Cutting a 10-site piece of the triangular lattice into fragments: lower bounds in the Hubbard model

The sites, with one orbital each, lie on a triangular grid:

 1   2   3       4
   5   6   7   8   9
        10

The 15 nearest-neighbour bonds are 1–2–3, 5–6–7–8–9, 1–5, 2–5, 2–6, 3–6, 3–7, 4–8, 4–9, 6–10 and 7–10. The Hamiltonian is H = −t Σ hᵢⱼ + U Σ nᵢ↑nᵢ↓, where hᵢⱼ = Σσ (c†ᵢσ cⱼσ + h.c.) hops along a bond. Here t = −1 and U = 12, so energies are in units of |t|.

We bound E₀, the lowest energy of this finite lattice model with nine electrons, using interacting pieces of at most six sites.

Bounds are rounded outwards (lower ones down, upper ones up, after a tiny safety margin that can shift even round values), unless marked “about”. Gaps and percentages come from the printed numbers.

From above, the best determinant found, with Sᶻ = 5/2, gives −4.033 and a Lanczos vector of spin 1/2 over 52,920 determinants gives E₀ ≤ −4.860, with a hopping energy of −6.56. For a lower bound, put xᵢ = nᵢ − 1 and qᵢ = xᵢ²/2. Since Σxᵢ = −1, the on-site terms equal 12Σqᵢ − 6, and any multiple μ(Σxᵢ + 1) can be subtracted. If H is cut into pieces, E₀ is at least the sum of their lowest eigenvalues, each taken over all electron numbers N and spins S (Anderson's bound).

Start with the bonds. Each term is shared equally among those of the 15 pieces that contain it. Here μ = −5.4, which leaves a constant of −0.6. Like pieces share a row.

piece | how many | N, S | energy ≥
h₁₂ + 6q₁ + 3q₂ + 2.7x₁ + 1.35x₂ | 2 | 2, 0 | −0.807
h₁₅ + 6q₁ + 4q₅ + 2.7x₁ + 1.8x₅ | 3 | 1, 1/2 | −0.752
h₂₃ + 3q₂ + 4q₃ + 1.35x₂ + 1.8x₃ | 4 | 2, 0 | −0.916
h₂₆ + 3q₂ + 2.4q₆ + 1.35x₂ + 1.08x₆ | 2 | 2, 0 | −1.068
h₃₆ + 4q₃ + 2.4q₆ + 1.8x₃ + 1.08x₆ | 2 | 2, 0 | −0.985
h₄₉ + 6(q₄ + q₉) + 2.7(x₄ + x₉) | 1 | 1, 1/2 | −0.701
h₆,₁₀ + 2.4q₆ + 6q₁₀ + 1.08x₆ + 2.7x₁₀ | 1 | 2, 0 | −0.878

So E₀ ≥ −0.6 − 2×0.807 − 3×0.752 − 4×0.916 − 2×1.068 − 2×0.985 − 0.701 − 0.878 = −13.819. The pieces' ground states disagree: ⟨q₅⟩ is 0.087 in {2, 5} but 0.262 in {1, 5} (the symmetry-averaged trial state has 0.074). Moving a little of a term to the piece where it contributes the higher energy raises the sum.

The next table tunes the shares, then adds a free-electron piece that spans the whole graph (its minimum is −Σ|one-electron levels|), and then lets overlapping pieces trade terms Sᵢ·Sⱼ, xᵢxⱼ and longer hops that cancel in the sum. Each entry has its own tuned μ. A piece that lies inside a larger one is dropped. A linking piece is a bond that those rings miss, with its neighbours if that makes at most six.

pieces | how many | sites in each | equal | tuned | free piece | trades | gap/hopping energy | seconds
bonds | 15 | 2 | −13.740 | −13.598 | −10.453 | −10.453 | 85% | 1.3
stars (a site and its neighbours) | 4 | 4–6 | −5.603 | −5.310 | −5.310 | −5.247 | 5.9% | 6.4
connected triples | 23 | 3 | −8.774 | −6.421 | −6.421 | −6.396 | 23% | 8.3
triangles with linking pieces | 7 | 2–3 | −7.173 | −6.674 | −6.674 | −6.640 | 27% | 1.5
connected sets of four | 34 | 4 | −8.747 | −5.712 | −5.712 | −5.599 | 11% | 36
fused triangles (joined in pairs where they share a bond) with linking pieces | 6 | 2–4 | −6.459 | −6.051 | −6.051 | −5.990 | 17% | 1.8

For the stars, the three steps remove 39%, 0% and 8% of the equal shares' gap. Without the free piece, the tuned bonds do worse than simply dropping U, which gives about −13.22.

Here is a whole certificate on the stars, with the shares from the column “tuned” rounded. Here μ = −3.8, which leaves a constant of −2.2. A piece's slack is its mean in the trial state less its bound.

piece | copies | N, S | energy ≥ | slack
h₁₂ + h₁₅ + 0.5h₂₃ + 0.8h₂₅ + 0.55(h₂₆ + h₅₆) + 0.25h₃₆ + 12q₁ + 8.75q₂ + 2.7q₃ + 9.1q₅ + 3.25q₆ + 3.8x₁ + 3x₂ + 0.8x₃ + 2.9x₅ + 0.95x₆ | 1 | 5, 1/2 | −0.948 | 0.116
0.5h₂₃ + 0.2h₂₅ + 0.45(h₂₆ + h₅₆) + 0.6(h₃₆ + h₆₇) + 0.55(h₃₇ + h₇,₁₀) + 0.75h₆,₁₀ + 3.25q₂ + 6.85q₃ + 2.9q₅ + 6.9q₆ + 4.05q₇ + 7.95q₁₀ + 0.8x₂ + 2.2x₃ + 0.9x₅ + 2.3x₆ + 1.05x₇ + 2.5x₁₀ | 1 | 5, 1/2 | −0.946 | 0.157
0.15h₃₆ + 0.45(h₃₇ + h₇,₁₀) + 0.4h₆₇ + 0.25h₆,₁₀ + 0.55h₇₈ + 2.45q₃ + 1.85q₆ + 5.8q₇ + 3.95q₈ + 4.05q₁₀ + 0.8x₃ + 0.55x₆ + 1.85x₇ + 1.2x₈ + 1.3x₁₀ | 1 | 4, 0 | −0.534 | 0.111
h₄₈ + h₄₉ + h₈₉ + 0.45h₇₈ + 12(q₄ + q₉) + 2.15q₇ + 8.05q₈ + 3.8(x₄ + x₉) + 0.9x₇ + 2.6x₈ | 1 | 3, 1/2 | −0.702 | 0.085

So E₀ ≥ −2.2 − 0.948 − 0.946 − 0.534 − 0.702 = −5.330. The slacks add up to 0.469, which is this certificate's gap up to rounding, and 33% of that lies in the piece on {2, 3, 5, 6, 7, 10}. The best entry in the table of all the cuts gives −5.247 ≤ E₀ ≤ −4.860.